An image state above a dielectric film

A film of thickness d = 50 and permittivity 2 lies on a substrate of permittivity 6, so v = (1/12)/z + (1/9)Σ (−1/6)ⁿ⁻¹/(z + 50n) over n ≥ 1. In atomic units H = −½ d²/dz² + V on the continuum z > 0, with a hard wall at 0 and V = −v. Enclose E, the third level.

Bounds are rounded outwards (lower ones down, upper ones up), and coefficients so as to raise the parabola. Gaps and percentages come from the printed numbers.

Near 0, v ≈ (1/12)/z + 0.002055, and far out v ≈ (5/28)/z − (200/49)/z². Since V ≥ −(5/28)/z, the Coulomb level with two nodes, n = 3, gives E ≥ −(5/28)²/(2·3²) = −25/14112. V is concave in z², so it lies below the parabola −0.001174 + 0.000000009195z² that touches at z = 200. Its frequency is ω = √0.00000001839, so E ≤ −0.001174 + 5.5ω ≤ −0.000428.

Some values, each from the unrounded v:
z | z·v | V | parabola
4 | 0.0909 | −0.0227 | −0.00117
10 | 0.100 | −0.0100 | −0.00117
30 | 0.121 | −0.00404 | −0.00117
60 | 0.138 | −0.00230 | −0.00114
90 | 0.147 | −0.00163 | −0.00110
100 | 0.149 | −0.00149 | −0.00108
200 | 0.161 | −8.07e-4 | −8.06e-4
300 | 0.166 | −5.55e-4 | −3.46e-4
600 | 0.172 | −2.87e-4 | 0.00214

Temple's E ≥ ⟨H⟩ − variance/(ρ − ⟨H⟩) needs a floor ρ under all but three levels. Counting nodes in a staircase below V gives ρ = −0.000631.

Lehmann's and Ritz's bounds from z (1 + (α − 1/12)z)exp(−αz), with a geometric sequence of α chosen afresh in each row. The moments (uncertified) are Ritz's, and the variance is that of the mixture with the highest Temple bound. Gaps are relative to the binding at the best upper bound.
functions | first α | ratio | ⟨z⟩ | ⟨v⟩ | variance | lower | upper | gap/binding | seconds, given the α
3 | 0.033 | 1.3 | 128 | 0.00159 | 1.3e-9 | −0.0009719 | −0.0009679 | 0.0041 | 0.01
4 | 0.03 | 1.2 | 121 | 0.00172 | 1.4e-10 | −0.00097155 | −0.00097142 | 1.3e-4 | 0.01
5 | 0.03 | 1.2 | 121 | 0.00171 | 6.9e-11 | −0.000971463 | −0.000971430 | 3.4e-5 | 0.02
7 | 0.03 | 1.2 | 121 | 0.00171 | 3.7e-12 | −0.0009714482 | −0.0009714437 | 4.6e-6 | 0.02
10 | 0.02 | 1.2 | 121 | 0.00171 | 1.5e-14 | −0.000971445408 | −0.000971445370 | 3.9e-8 | 0.03

So −0.000971445408 ≤ E ≤ −0.000971445370. Half of the variance comes from z < 150 with three functions, and from z < 330 with 10. Relative to the binding energy, the earlier lower bound falls short of the best upper one by 82% (Coulomb). The state is bound by about 26.4 meV, 6.4 nm above the wall on average.

Varying d:
d | parabola | lower | upper
17.5 | −0.000483 | −0.00120796 | −0.00120795
35 | −0.00045 | −0.00105297 | −0.00105296
50 | −0.000428 | −0.00097145 | −0.00097144
70 | −0.000404 | −0.00089535 | −0.00089534
140 | −0.000344 | −0.00074760 | −0.00074759